Is there a gap in a qutrit chain with the move 00 ↔ 12?

Each site of an infinite chain has the states |0⟩, |1⟩, |2⟩, and H = Σhᵢ, where hᵢ acts on 2 consecutive sites as P₁ + P₂, with orthogonal projectors on
P₁: |00⟩ − |12⟩
P₂: the span of |01⟩, |02⟩, |22⟩
Bound Δ, the infimum of the positive spectrum over all finite defects and domain walls between zero-energy states.

All bounds are rounded outwards (lower ones down, upper ones up). The percentage width comes from the printed bounds, as does the percentage after “at least”, which is rounded down.

The moves conserve the count N(1) − N(2). Up to period 3, the repeating pattern on which no term acts is 1.

Upper bounds. H maps a finite defect in such patterns only to other shapes and positions of it, and any positive level among these is at least Δ. A search of thousands of defects for low levels gave these examples:
- …111 210 111… and …111 0010 111… form a closed class, which stays in place. On it 2H = [[3,−1], [−1,5]]. Here the lowest level is (4 − √2)/2 ≤ 1.293.
- …111 0 111… cannot move. On it H = 1.
- …111 2 111… and …111 00 111… form a closed class, which stays in place. On it 2H = [[1,−1], [−1,3]]. Here the lowest level is (2 − √2)/2 ≤ 0.292894.

On 3 sites, h₁+h₂ splits the strings on which it acts into connected classes:
000 012 120: [[2,−1,−1], [−1,3,0], [−1,0,1]]/2, characteristic polynomial (x − 1)(4x² − 8x + 1), eigenvalues (2 − √3)/2, 1, (2 + √3)/2
001 121: [[3,−1], [−1,1]]/2, characteristic polynomial 2x² − 4x + 1, eigenvalues (2 − √2)/2, (2 + √2)/2
002 122: [[3,−1], [−1,3]]/2, eigenvalues 1, 2
010 (and 9 more with this spectrum): 1
022 (and 1 more with this spectrum): 2
100 112 (and 1 more with this spectrum): [[1,−1], [−1,1]]/2, eigenvalues 0, 1

A short certificate, checked exactly, is M = 0.65{h₁,h₂} + 0.25{h₂,h₃} + 0.1{h₃,h₄} + 0.4{h₁,h₃} + 0.6{h₂,h₄} + {h₁,h₄} + ΣᵢΣ_P aᵢ(P) Pᵢ ≥ 0, where h = ΣP:
projector | a₁, a₂, a₃, a₄ | 1 − Σa
P₁ | 0.42, 0.18, 0.13, 0.05 | 0.22
P₂ | 0.01, 0.51, 0.2, 0.06 | 0.22
The anticommutators have total weight 1 at each distance up to 3, as in H², and farther terms commute and have products ≥ 0. So the translates of M add up to at most H² − 0.22H, and Δ ≥ 0.22.

Lower bounds. Let εₘ be the least nonzero level of m consecutive terms with open ends. Terms more than 1 apart commute, so their products are ≥ 0, and ‖h‖ ≤ 1. Squaring the block and adding its translates, as Knabe did, then gives Δ ≥ (mεₘ − 1)/(m − 1), which no length below makes positive. Gosset and Mozgunov's weights j(m + 1 − j) on the terms give (28/27)(ε₆ − 3/28) at m = 6. More flexibly, a semidefinite program makes Σᵢⱼhᵢhⱼ/(m − |i − j|) − γΣhᵢ/m + Y⊗1 − 1⊗Y ≥ 0 on the block, where Y acts on the excited states of m − 1 terms, within each class of strings that they connect. Over all translates Y cancels and only distant products are missing, so H² ≥ γH and Δ ≥ γ.
m | largest matrix | εₘ ≥ | in the class of | Gosset–Mozgunov | unknowns in Y | γ | seconds
2 | 3 | 0.1339 | 000 | none | 4 | fails (≈ −0.61) | 0.01
3 | 5 | 0.1339 | 1000 | none | 26 | 0.292893 | 0.1
4 | 8 | 0.1339 | 11000 | none | – | not run | 0.03
5 | 13 | 0.1339 | 111000 | none | – | not run | 0.08
6 | 21 | 0.1339 | 1111000 | 0.0277 | – | not run | 0.2

What mattered at m = 3. Each version of that inequality is limited by a worst block state (uncertified), whose products at distance 0, 1, … add up to about the best γ, in units of its energy. With Y = 0 it has ≈0, 50, 50% of its energy on successive terms (averaged over degenerate states), whereas Y forces equal shares.
version | % of its energy in the leading parts of h | products by distance | γ
Y = 0 | P₁: 67, P₂: 33 | 1.000, −1.299, ≈0 | none
no products beyond distance 1 | P₂: 55, P₁: 45 | 1.000, −0.855 | 0.145
full | P₁: 50, P₂: 50 | 1.000, −0.707, ≈0 | 0.292893

So 0.292893 ≤ Δ ≤ 0.292894, a width of under 0.001% of the upper bound. The level ε₆ ≤ 0.1340, with ≈0, ≈0, ≈0, ≈0, 50, 50% of its energy on successive terms (averaged over its degenerate states), lies at least 54% below Δ: the ends put it inside the bulk gap.